Bound states of a waveguide link with two leads

· ← A · ·
· · B C ·
· D E F G
← H · I ·

The lettered columns are 3, 5, 4 and 5 wide, and the rows, from the top, 5, 4, 3 and 4 high. Each arrow continues its row or column to infinity. With hard walls, bound the eigenvalues λₙ of −∇² below the continuum.

Bounds are rounded outwards (lower ones down, upper ones up). Gaps and binding energies come from the printed numbers.

The leads are 4 and 5 wide, so the continuum's edge is π²/25 = 0.3947842. Hersch's method gives each shared border its own number p, and adds p∫ψ² over that border to the energy on one side and −p∫ψ² on the other, which changes nothing in total. Each piece then separates into intervals with these Robin coefficients at their ends (∞ at walls), and λ₁ is at least the lowest piece's level. The table gives each interval's two coefficients and its ground state, with rounded constants and coordinates measured within the piece, and adds up the exact levels, each rounded down.

piece | x ends: ground state | y ends: ground state | level ≥
A | (0.41, ∞): sin(0.460(5−x)) | (−0.18, ∞): sin(0.108(5−y)) | 0.211 + 0.011 = 0.222
B | (∞, 0.19): sin(0.402x) | (0.1, 0.18): cos(0.251y − 0.38) | 0.161 + 0.062 = 0.223
C | (−0.19, ∞): sin(0.207(4−x)) | (0.06, ∞): sin(0.428(4−y)) | 0.042 + 0.182 = 0.224
D | (∞, −0.61): sinh(0.572x) | (0.6, ∞): sin(0.749(3−y)) | −0.327 + 0.560 = 0.233
E | (0.61, −0.09): sin(0.160x + 0.26) | (∞, −0.1): sin(0.451y) | 0.025 + 0.203 = 0.228
F | (0.09, 0.93): sin(0.361(4−x) + 0.37) | (0.63, −0.06): sin(0.308y + 0.45) | 0.130 + 0.094 = 0.224
G | (−0.93, ∞): sinh(0.930(5−x)) | (∞, ∞): sin(πy/3) | −0.865 + 1.096 = 0.231
H | (0.63, ∞): sin(0.755(3−x)) | (∞, −0.6): sinh(0.589y) | 0.570 − 0.348 = 0.222
I | (∞, ∞): sin(πx/4) | (∞, −0.63): sinh(0.621y) | 0.616 − 0.387 = 0.229

The lead at H, with p = −0.63, has π²/16 − 0.63² ≥ 0.219 and the lead at A, with p = −0.41, has π²/25 − 0.41² ≥ 0.226. So λ₁ ≥ 0.219.

Cutting off a lead 1.5 widths down with a Robin wall of coefficient κ leaves a tail that costs at least its threshold minus κ². So λₙ is at least the smaller of that and the cut region's n-th level, which finite elements bound by Lehmann–Goerisch. The same functions, with tails that decay at the rate κ, give upper bounds. Binding is the edge minus the upper bound.

n | widest lead's κ | lower | upper | binding/edge | gap/binding
1 | 0.368 | 0.259319 | 0.259324 | 34.3% | 0.0037%
2 | 0.09177 | 0.386350 | 0.386358 | 2.13% | 0.095%

Neumann cuts at the arrows' tails (Robin ones in narrower leads) leave level 3 at or above 0.5521, so exactly two levels lie below the edge. The maps give the trial probabilities in percent (uncertified), with the sign of ψ, or ± where both signs matter.

n = 1, with 1% in the leads:
 ·  8  ·  ·
 · 41 18  ·
<1 16 15 <1
<1  ·  1  ·

n = 2, with 49% in the leads:
  · +34   ·   ·
  ·  ±5  −3   ·
 <1  −2  −6  <1
 <1   ·  −1   ·